The saturation field of the Kondo–Heisenberg model on a two-dimensional net with four-rings and two sites per cell

Spin-½ electrons move on an infinite two-dimensional lattice with sites A and B in each cell. Each site i also has a localized spin ½, labelled i′. Each cell's bonds, with the far end's cell offset in brackets, are of two types:
  α: A–B, A–B(0,1)
  β: B–B(1,0), B–B(1,1)
Coordination numbers are 2 for A, and 6 for B.

  H = Σ_bonds [−t T_ij + J′ S_i′·S_j′] + Σ_sites J_K S_i·S_i′,

with T_ij = Σ_σ (c†_iσ c_jσ + h.c.) and S_i the spin at i. Here t = 1, J′ = 1 and J_K = −2. There is n = 1 electron per site. A field adds −ω times the total Sᶻ. What is the least ω = ω_c at which the state with all spins up is a ground state?

Bounds are rounded outwards (lower ones down, upper ones up), and Lanczos's values of Δ up. Percentages come from the printed bounds.

A lower bound on ω_c. The polarized state cannot hop, and is an eigenstate of H with energy 0 per site. If one flipped spin changes H by Δ, a dilute gas of them wins for ω < −Δ. Apply −S⁻_A + 4 S⁻_B + S⁻_B′, summed over the cells R with phase exp(ik·R) at k = (π, 0). Lanczos's recursion from this state has the diagonal elements 5/18, ≈1.0015, ≈1.7349, ≈0.18708, ≈1.1731 and squared couplings 7787/324, ≈26.249, ≈22.947, ≈26.915. Numbers marked ≈ are rounded from exact fractions, which the later steps use. Two vectors give Δ ≤ −4.2761, and further ones −6.1085, −7.0138 and −7.6729.
A larger basis has every configuration, up to translation, that H reaches in a few steps from a flip within one site. With 130 of them, the lowest Δ is about −4.198 at k = (0, 0), −4.258 at (0, π/2), −4.179 at (0, π), −4.359 at (2π/3, −2π/3), −6.628 at (2π/3, 2π/3), −7.804 at (π, 0) and −6.720 at (π, π/2). At k = (π, 0) the proved bounds are:
steps | configurations | ω_c is at least
1 | 12 | 4.7213
2 | 34 | 6.2888
3 | 74 | 7.3158
4 | 130 | 7.8038
6 | 290 | 8.2271
9 | 650 | 8.4489
10 | 802 | 8.4855
The flip can also fall apart. A hole at k = (π, 0) changes H by at most −4.3284, and a distant down electron at k = (0, 0) by at most −4.3284, so ω_c ≥ 8.6568, which is better.

An upper bound. Spread the terms of one cell of H − ωSᶻ over equivalent places in a cluster operator h, or in several (I, II, …). The whole is then a positive sum of symmetric copies of these, so if all spins up is lowest in each, it is an exact ground state. The table has the least ω for which this was proved, with each type of term's total shared equally and with the shares optimized. In equal sharing, each of several clusters counts once for every symmetric copy that it has per cell. Sites are named by position, so B10 is site B of cell (1,0).
row | sites | bonds | equal weights | optimized | excess over 8.6568 | seconds
(a) | A00 B00; B00 B10 | 1α; 1β | 11.083 | 8.756 | 1.1% | 0.2
(b) | A00 B00 B11 | 1α 1β | 8.893 | 8.748 | 1.1% | <0.1
(c) | A00 B00 B01 B11 | 2α 2β | 8.864 | 8.720 | 0.73% | 0.3

Row (a), with sites numbered from 1 as listed, has bonds α 12 in I and β 12 in II. At ω = 8.76, take
  h on I = −2 T_12 − 2 S_1·S_1′ + 0.039 S_2·S_2′ + 2 S_1′·S_2′ − 8.76 Sᶻ_1 − 8.76 Sᶻ_1′ − 1.664 Sᶻ_2 − 1.137 Sᶻ_2′.
  h on II = −2 T_12 − 2.039(S_1·S_1′ + S_2·S_2′)/2 + 2 S_1′·S_2′ − 7.096(Sᶻ_1 + Sᶻ_2)/2 − 7.623(Sᶻ_1′ + Sᶻ_2′)/2.
All spins up has −10.15075 and −7.36925. With Sᶻ lower by ½, 1, 3/2, … the lowest levels exceed that by about 0.002, 0.002, 0.02, 0.03, 5.70, 10.08, 15.45, 20.32 on I; 0.03, 0.001, 2.06, 1.81, 5.61, 7.61, 11.20, 14.72 on II. So ω_c ≤ 8.76. The table's 8.756 has a separate certificate, not shown, with less rounded coefficients.

Row (c) has bonds α 12 13, β 24 34. At ω = 8.72, take
  h = −2(T_12 + T_13)/2 − 2(T_24 + T_34)/2 − 2 S_1·S_1′ − 1.051(S_2·S_2′ + S_3·S_3′)/2 − 0.949 S_4·S_4′ + 2(S_1′·S_2′ + S_1′·S_3′)/2 + 2(S_2′·S_4′ + S_3′·S_4′)/2 − 8.72 Sᶻ_1 − 8.72 Sᶻ_1′ − 5.15(Sᶻ_2 + Sᶻ_3)/2 − 3.57 Sᶻ_4 − 5.057(Sᶻ_2′ + Sᶻ_3′)/2 − 3.663 Sᶻ_4′.
All spins up has −17.44. The levels exceed that by about 0.01, 0.0002, 1.32, 1.22, 2.54, 2.94, 4.15, 5.32, 8.08, 10.20, 12.82, 15.29, 20.64, 25.07, 30.30, 34.88. So ω_c ≤ 8.72.

Row (c) is best, and equal weights reach only 8.864. Result: 8.6568 ≤ ω_c ≤ 8.72. So no larger complex can lie more than 0.0632 per flip below the best of the trial states. The upper bound comes from row (c), as worked above.